Moment hierarchy for the spin-1 Heisenberg model on the J₁–J₂ square lattice, J = (1, 0.2)

Spins 1 sit on the infinite J₁–J₂ square lattice. Its 2D cell has one site (A), and A(1,0) is A shifted by (1,0) cells. Each cell's four bonds form two symmetry classes:
class 1, J₁ = 1: A–A(1,0), A–A(0,1) (first neighbours, making a connected net)
class 2, J₂ = 0.2: A–A(1,1), A–A(1,−1) (second neighbours, making separate nets)
H = Σ J Sᵢ·Sⱼ counts each bond once, with ħ = 1. Bound the ground-state energy per site, e.

Bounds and proved ranges are rounded outwards (lower ends down, upper ends up), and a tiny safety margin can shift even round values. Gaps and percentages come from the printed numbers.

Let c₁, c₂ be the means of ⟨S·S⟩ over each class. Then e = 2c₁ + 0.4 c₂. Squares give a first bound. Their four-spin terms cancel by S×S = iS, and an unbonded pair is given its extreme S·S.
Let S be A's spin, and L₁ the sum over A(1,0), A(−1,0), A(0,1), A(0,−1) and L₂ the sum over A(1,1), A(−1,−1), A(1,−1), A(−1,1). For U = −5.1 S − L₁ + iS×L₁ and V = 5.1 + S·L₁,
  0 ≤ U†·U + V² = 78.03 + 27.6 S·L₁ + 3L₁².
On average S·L₁ = 4c₁ and L₁² ≤ 12 + 8c₂, so 110.4 c₁ + 24c₂ ≥ −114.03.
Multiplying by 0.01812 gives e ≥ −2.06623 + R, with the remainder R = −0.00045 c₁ − 0.03488 c₂ (rounded away from zero). Since c₁ ≤ 1 and c₂ ≤ 1, R ≥ −0.03533. So e ≥ −2.1016.

Any state bounds e from above. These repeat a unit along the given cell vectors, perhaps with commuting or disjoint gates on top, so that interval arithmetic can evaluate them on the infinite lattice.
optimized unit | repeated by | e ≤
two unentangled spins | (1,1) (1,−1) | −1.6 + 10⁻⁶
two spins with 8 commuting gates exp(−iθSᶻSᶻ), one a bond, in local axes | (1,1) (1,−1) | −1.8946
two 9-site clusters | (3,3) (3,−3) | −1.8449
one 10-site cluster joined by three 3-site gates | (3,−1) (1,3) | −1.9313

The matrix ⟨P†Q⟩ over any list of operators is positive semidefinite in every state. A ground state averaged over symmetries keeps its energy, so entries can be equated under translations and 8 point operations, and many vanish or coincide by spin symmetries and time reversal. Optimizing over the remaining entries, or moments, is a semidefinite program, whose dual certificate is verified in interval arithmetic. The list is centred on A, with 1 included, and reach is the sum of an operator's sites' distances from the centre, in bonds. For example, with A, A(1,0), A(1,1) as sites 0 to 2, the matrix's real part, summed over components, includes
P \ Q | S₀ | S₁ | S₂ | iS₀×S₁ | iS₀×S₂
S₀ | 2 | c₁ | c₂ | −c₁ | −c₂
S₁ | c₁ | 2 | c₁ | c₁ | 0
S₂ | c₂ | c₁ | 2 | 0 | c₂
iS₀×S₁ | −c₁ | c₁ | 0 | 4 − c₁ − ⟨(S₀·S₁)²⟩ | 2c₁ − Re⟨(S₀·S₁)(S₀·S₂)⟩
iS₀×S₂ | −c₂ | 0 | c₂ | 2c₁ − Re⟨(S₀·S₁)(S₀·S₂)⟩ | 4 − c₂ − ⟨(S₀·S₂)²⟩

rung | operators added (how many) | moments | e ≥ | relative gap to −1.9313 | uncertified c₁, c₂ | seconds
1 | Sᵢ to reach 1 (9) | 5 | −3.2001 | 66% | −2.00, 2.00 | <0.1
2 | Sᵢ to reach 4 (81) | 44 | −3.2001 | 66% | −2.00, 2.00 | <0.1
3 | Sᵢ·Sⱼ on bonds to reach 6 (156) | 230 | −3.2001 | 66% | −2.00, 2.00 | 0.3
4 | Sᵢ×Sⱼ on bonds to reach 4 (72) | 370 | −2.0324 | 5.2% | −1.19, 0.87 | 0.9
5 | rank-2 SᵢSⱼ on bonds to reach 4 (72) | 370 | −2.0324 | 5.2% | −1.19, 0.87 | 1
6 | products of spins two steps apart to reach 2 (96) | 829 | −2.0114 | 4.1% | −1.17, 0.84 | 2
7 | three-spin products to reach 2 (112) | 1313 | −2.0044 | 3.8% | −1.17, 0.85 | 4
8 | Sᵢ to reach 6 (169); Sᵢ·Sⱼ on bonds to reach 9 (376); Sᵢ×Sⱼ on bonds to reach 6 (156); rank-2 SᵢSⱼ on bonds to reach 10 (420); products of spins two steps apart to reach 3 (216) | 4745 | −1.9972 | 3.4% | −1.17, 0.85 | 96
Rank 2 is the symmetric traceless part of the tensor product, and pairs two steps apart get all three products. Three-spin products live on connected triples, as Sᵢ(Sⱼ·Sₖ) and Sᵢ·(Sⱼ×Sₖ). The levels of a bond require −c₂ ≥ −1, but rungs 1, 2 and 3 have −2.00, −2.00 and −2.00. Rung 4 has −0.87. Here and below, a list inherits the bound of any list that it contains, where that is higher than its own solve gave.

Starting from rung 7's −2.0044, each group of operators is either dropped or extended by one shell, and the extensions' gains were used to choose rung 8:
operators | e ≥ if dropped | next reach (how many) | moments | e ≥ if extended
Sᵢ | −2.0298 | 5 (121) | 1646 | −2.0023
Sᵢ·Sⱼ on bonds | −2.0111 | 7 (236) | 1512 | −2.0042
Sᵢ×Sⱼ on bonds | −2.0530 | 5 (128) | 1600 | −2.0013
rank-2 SᵢSⱼ on bonds | −2.0044 | 5 (128) | 1600 | −2.0044
products of spins two steps apart | −2.0112 | 3 (216) | 1582 | −2.0030
three-spin products | −2.0114 | 3 (320) | 2967 | −2.0001
Dropping Sᵢ×Sⱼ on bonds costs most, 0.0486 or 66% of that rung's gap. Of the extensions that were run, that of three-spin products gains most, 0.0043 or 5.9% of that rung's gap.

Rung 8 raises the −2.1016 worked out above to −1.9972, with a separate certificate that isn't printed. So −1.9972 ≤ e ≤ −1.9313, which is 0.3313 to 0.3972 below the unentangled state's −1.6. Diagonalizing 12 sites with periods (4,0) (1,3) gives an uncertified −2.0542, which the lower bound rules out for the infinite lattice. Minimizing and maximizing a mean under rung 7 and e ≤ −1.9313 bounds it too.
symmetry-averaged mean | rung 8, uncertified | best trial state | proved range
c₁ | −1.168 | −1.137 | −1.178 to −1.089
c₂ | 0.847 | 0.856 | 0.620 to 0.965
S·S on A–A(2,0) (2 steps) | 0.782 | not run | 0.494 to 0.950
S·S on A–A(2,1) (2 steps) | −0.730 | not run | −0.962 to −0.355
S·S on A–A(3,0) (3 steps) | −0.728 | not run | −1.053 to −0.134
S·S on A–A(3,1) (3 steps) | 0.692 | not run | 0.107 to 0.950
S·S on A–A(4,0) (4 steps) | 0.694 | not run | not run

At other values of the spin S, rung 7 and a state with commuting gates, its repeating unit and angles chosen afresh for each row, give these bounds, beside the rung's uncertified means, all divided by S²:
S | e/S² ≥ | e/S² ≤ | relative gap | c₁ | c₂ | S·S on A–A(2,0)
1/2 | −2.4463 | −2.2179 | 10% | −1.37 | 0.74 | 0.66
3/2 | −1.8632 | −1.7928 | 3.9% | −1.11 | 0.90 | 0.86
2 | −1.7950 | −1.7432 | 3.0% | −1.08 | 0.92 | 0.89
5/2 | −1.7549 | −1.7139 | 2.4% | −1.07 | 0.94 | 0.91
3 | −1.7285 | −1.6945 | 2.0% | −1.05 | 0.95 | 0.92